Energy bounds for the spin-½ Heisenberg chain with bonds from the substitution A → AABB, B → A

An infinite chain has spins Sₙ of length ½ (ħ = 1). A bond of type A adds Sₙ·Sₙ₊₁ to H, and one of type B adds 0.5 Sₙ·Sₙ₊₁. The letters are those of the infinite word that A → AABB, B → A generates. Bound the ground-state energy per site, e.

Bounds are rounded outwards (lower ones down, upper ones up). Gaps come from the printed bounds.

The word begins AABBAABBAAAABBAABBAAAABB. The letter counts transform by [[2, 1], [2, 0]], with leading eigenvalue 1 + √3, so A and B have frequencies √3/3 and (3 − √3)/3. Counting longer words in the substituted ones gives theirs likewise. Share each term equally among the windows of three spins that hold it. H is the sum of the windows' operators, so e is at least the mean of their lowest levels.

bonds | frequency | operator | lowest level
AA | (−1 + √3)/2 | 0.5 S₁·S₂ + 0.5 S₂·S₃ | −0.5
AB | (3 − √3)/6 | 0.5 S₁·S₂ + 0.25 S₂·S₃ | −(3 + 2√3)/16 ≈ −0.4040
BA | (3 − √3)/6 | 0.25 S₁·S₂ + 0.5 S₂·S₃ | −(3 + 2√3)/16 ≈ −0.4040
BB | (3 − √3)/6 | 0.25 S₁·S₂ + 0.25 S₂·S₃ | −0.25

So e ≥ −0.4066.

On four spins equal shares give −0.4282. Shares may depend on the word, if they still add up along the chain. These optimized and rounded ones do better:

bonds | frequency | operator | lowest level
AAA | (−3 + 2√3)/3 | 0.25 S₁·S₂ + 0.5 S₂·S₃ + 0.25 S₃·S₄ | −0.5
AAB | (3 − √3)/6 | 0.25 S₁·S₂ + 0.5 S₂·S₃ + 0.25 S₃·S₄ | −0.5
ABB | (3 − √3)/6 | 0.25 S₁·S₂ + 0.25 S₂·S₃ | −0.25
BAA | (3 − √3)/6 | 0.25 S₁·S₂ + 0.5 S₂·S₃ + 0.25 S₃·S₄ | −0.5
BBA | (3 − √3)/6 | 0.25 S₂·S₃ + 0.25 S₃·S₄ | −0.25

So e ≥ −0.3944.

On five spins equal shares give −0.3882. These optimized and rounded ones do better:

bonds | frequency | operator | lowest level
AAAA | (−3 + 2√3)/6 | 0.25 S₁·S₂ + 0.25 S₂·S₃ + 0.25 S₃·S₄ + 0.25 S₄·S₅ | −0.4820
AAAB | (−3 + 2√3)/6 | 0.25 S₁·S₂ + 0.5 S₂·S₃ + 0.75 S₃·S₄ + 0.5 S₄·S₅ | −0.9406
AABB | (3 − √3)/6 | 0 | 0
ABBA | (3 − √3)/6 | 0 | 0
BAAA | (−3 + 2√3)/6 | 0.5 S₁·S₂ + 0.75 S₂·S₃ + 0.5 S₃·S₄ + 0.25 S₄·S₅ | −0.9406
BAAB | (2 − √3)/2 | 0.5 S₁·S₂ + S₂·S₃ + S₃·S₄ + 0.5 S₄·S₅ | −(2 + √13)/4 ≈ −1.4014
BBAA | (3 − √3)/6 | 0 | 0

So e ≥ −0.3706.

From above, cut the chain into blocks in symmetrized ground states, so that cut bonds average to zero. For example, open blocks have ground energies −0.750 for A, −0.375 for B, −1.616 for AAA, −1.286 for AAB and −1.161 for ABB. Optimized cuts give e ≤ −0.295 for blocks of up to 2 spins, −0.329 for 4, −0.340 for 6, −0.342 for 8, −0.347 for 10, −0.347 for 12 and −0.348 for 14. With up to six, the main blocks are AAB (54% of the spins) and AAAAB (46%). After 7 substitutions A and B become blocks of 1552 and 568 spins that tile the chain with the frequencies of A and B. On them, matrix-product states of bond dimension 16 have energies of at most −549.86 and −201.10, so the mean energy over the mean length gives e ≤ −0.3542.

In the optimized lower bounds below, each window may pass to the next any operator on their common spins, which can beat the shares printed above. A gap is the distance to −0.3542, as a fraction of |e| ≈ 0.3542.

spins | words | equal shares | gap | optimized | gap | time
3 | 4 | −0.4066 | 15% | −0.4066 | 15% | 0.1 s
4 | 5 | −0.4282 | 21% | −0.3944 | 11% | 0.2 s
5 | 7 | −0.3882 | 9.6% | −0.370 | 4.5% | 0.4 s
6 | 8 | −0.398 | 12% | −0.370 | 4.5% | 0.7 s
7 | 9 | −0.380 | 7.3% | −0.3625 | 2.3% | 1 s
8 | 10 | −0.385 | 8.7% | −0.3624 | 2.3% | 5 s

Hence −0.3624 ≤ e ≤ −0.3542. The lower bound comes from the optimized windows of eight spins in this table, by a separate certificate that is not printed.